A bulk donor with spin–orbit coupling along one axis, in a Zeeman field

In effective atomic units, H = ½p² + 1.5σ_yp_z − 0.2σ_z − 1/r, with Pauli matrices σ. Enclose E, the lowest level with L_z = m = 0 and even parity under z → −z combined with σ_z, in the 3D continuum.

Bounds, including intermediate ones, are rounded outwards (lower ones down, upper ones up). Gaps and percentages come from the printed numbers.

Without the attraction, H₀ has the lowest band ½p² − √((1.5p_z)² + 0.2²). At its minimum the spin makes an angle with the field whose cosine is 4/45, and the energy is E₀ = −1.5²/2 − 0.2²/4.5 ≈ −1.13389.

Absorbing the coupling into a matrix gauge field costs at most 2.25/2, so the diamagnetic inequality gives E ≥ −0.5 − 1.125 − 0.2 = −1.825. Giving 0.2p² to the attraction puts its lowest level in this sector, n = 1, at −0.5/0.4. Then the band of H₀ − 0.2p² starts at −1.5²/1.2 − 0.6·0.2²/4.5 ≥ −1.8804. Together, E ≥ −3.1304. From above, the trial function e^(−λr) with nℓ, spin = 1s, ↑ has ⟨H⟩ = 0.5λ² − λ − 0.2, and λ = 1 gives E ≤ −0.7.

To prove E ≥ ε, show that H − ε has no negative eigenvalue. For a share t of the kinetic energy, write H − ε = [t(p² + λ²)/2 − 1/r] + W. The bracket is diagonal in the Sturmians, which are Coulomb functions with the common exponent λ and ⟨1/r⟩ = 1. Its entries are tλn − 1, with n = radial nodes + ℓ + 1, so only the first few are negative. If W ≥ 0, then W ≥ WP(PWP)⁻¹PW for any projector P (Aronszajn), and with P on a few Sturmians that leaves a finite matrix. For one function φ, with w = ⟨s, Wφ⟩ on each Sturmian s, the determinant changes sign, so that one negative eigenvalue is lifted, if ⟨φ, Wφ⟩ + Σw²/(tλn − 1) < 0. Sturmians left out of a table have w = 0.

Take t = 0.29, λ = 2.2 and ε = −2.3. Then the band of H₀ − 0.145p² starts at −1.5²/1.42 − 0.71·0.2²/4.5 ≥ −1.59082. That is at least ε + tλ²/2 = −1.5982, so W ≥ 0. For the single Sturmian φ with nℓ, spin = 1s, ↑,
  Wφ = [1.562/r − 0.12 + 1.5σ_yp_z − 0.2σ_z]φ.
The table has each operator's element between s and φ at λ = 1. By scaling, w is their sum with the weights −0.12/2.2 ≈ −0.054545, 1.5 and −0.2/2.2 ≈ −0.090909, plus 1.562 for s = φ.
s (nℓ, spin) | overlap | σ_yp_z | σ_z | w | tλn − 1 | w²/(tλn − 1)
1s, ↑ | 1 | 0 | 1 | 1.417 | −0.362 | −5.547
2s, ↑ | −√2/2 | 0 | −√2/2 | 0.1029 | 0.276 | 0.03836
2p, ↓ | 0 | −√2/2 | 0 | −1.061 | 0.276 | 4.079
The last column and ⟨φ, Wφ⟩ = 1.417 add up to −0.013 < 0. That lifts the bracket's only negative entry, so E ≥ −2.3.

Now P takes all Sturmians with n ≤ N. The upper bound is Rayleigh–Ritz's in the same shells, with its own λ, and both are checked in interval arithmetic.
N | functions | λ | t | lower | upper | gap/binding | seconds, given λ
1 | 1 | 2.1 | 0.31 | −2.33 | −0.70 | 3.1 | 0.009
2 | 3 | 2 | 0.24 | −1.97 | −1.26 | 1.4 | 0.009
3 | 6 | 1.9 | 0.21 | −1.82 | −1.50 | 0.61 | 0.009
5 | 15 | 1.9 | 0.17 | −1.685 | −1.631 | 0.10 | 0.01
7 | 28 | 1.9 | 0.166 | −1.6581 | −1.6513 | 0.013 | 0.01
10 | 55 | 1.9 | 0.165 | −1.65474 | −1.65447 | 5.2e-4 | 0.02
14 | 105 | 1.9 | 0.165 | −1.6546151 | −1.6546122 | 5.6e-6 | 0.03
20 | 210 | 1.9 | 0.16 | −1.6546138758 | −1.6546138728 | 5.8e-9 | 0.05
λ and t are only roughly tuned in each row, so a row can do worse than an earlier bound. With E₀ = −2041/1800, the binding energy obeys 0.5207249839 ≤ E₀ − E ≤ 0.5207249870, and relative gaps use its lower end. The earlier lower bounds fall short of the best upper one by 33% (diamagnetic inequality), 283% (shared kinetic energy) and 124% (one-function projection).

Perturbation theory from −1/2 adds −0.2 at first order, and −1.125 (ℓ = 1) at second order. Its total, −1.825, is below the best lower bound by 33% of the binding energy.

Keeping only the lowest angular momenta, at N = 10 and the same λ, with t searched afresh:
max ℓ | its weight in ψ at N = 20 (uncertified) | lower | upper
0 | 0.3629 | −2.36 | −0.69
1 | 0.3118 | −1.96 | −1.29
2 | 0.1990 | −1.82 | −1.52
3 | 0.0750 | −1.715 | −1.608
4 | 0.0341 | −1.679 | −1.637

The best Ritz function's moments (uncertified), with the first trial's in brackets, are ⟨1/r⟩ ≈ 1.05 (1.00), ⟨r⟩ ≈ 1.43 (1.50), ⟨σ_yp_z⟩ ≈ −1.45 (0) and ⟨σ_z⟩ ≈ 0.202 (1.00).

Varying the Zeeman field:
Zeeman field | E₀ | binding at least | at most
0 | −1.125 | 0.49999 | 0.50001
0.1 | −2029/1800 | 0.50990 | 0.50991
0.2 | −2041/1800 | 0.52072 | 0.52073
0.4 | −2089/1800 | 0.54516 | 0.54517
0.8 | −2281/1800 | 0.60390 | 0.60391

The sector's lowest level of H + gσ_z is concave in g, and its slope is the mean ⟨σ_z⟩. So the chords between lower bounds at ±g and E ≤ −1.6546138728 enclose that mean.
g | lower at g | lower at −g | mean ≥ | ≤
0.06 | −1.6434791896 | −1.6676859725 | 0.185 | 0.218
0.006 | −1.6534132785 | −1.6558338501 | 0.2000 | 0.2034
0.0006 | −1.6544929442 | −1.6547350012 | 0.20154 | 0.20189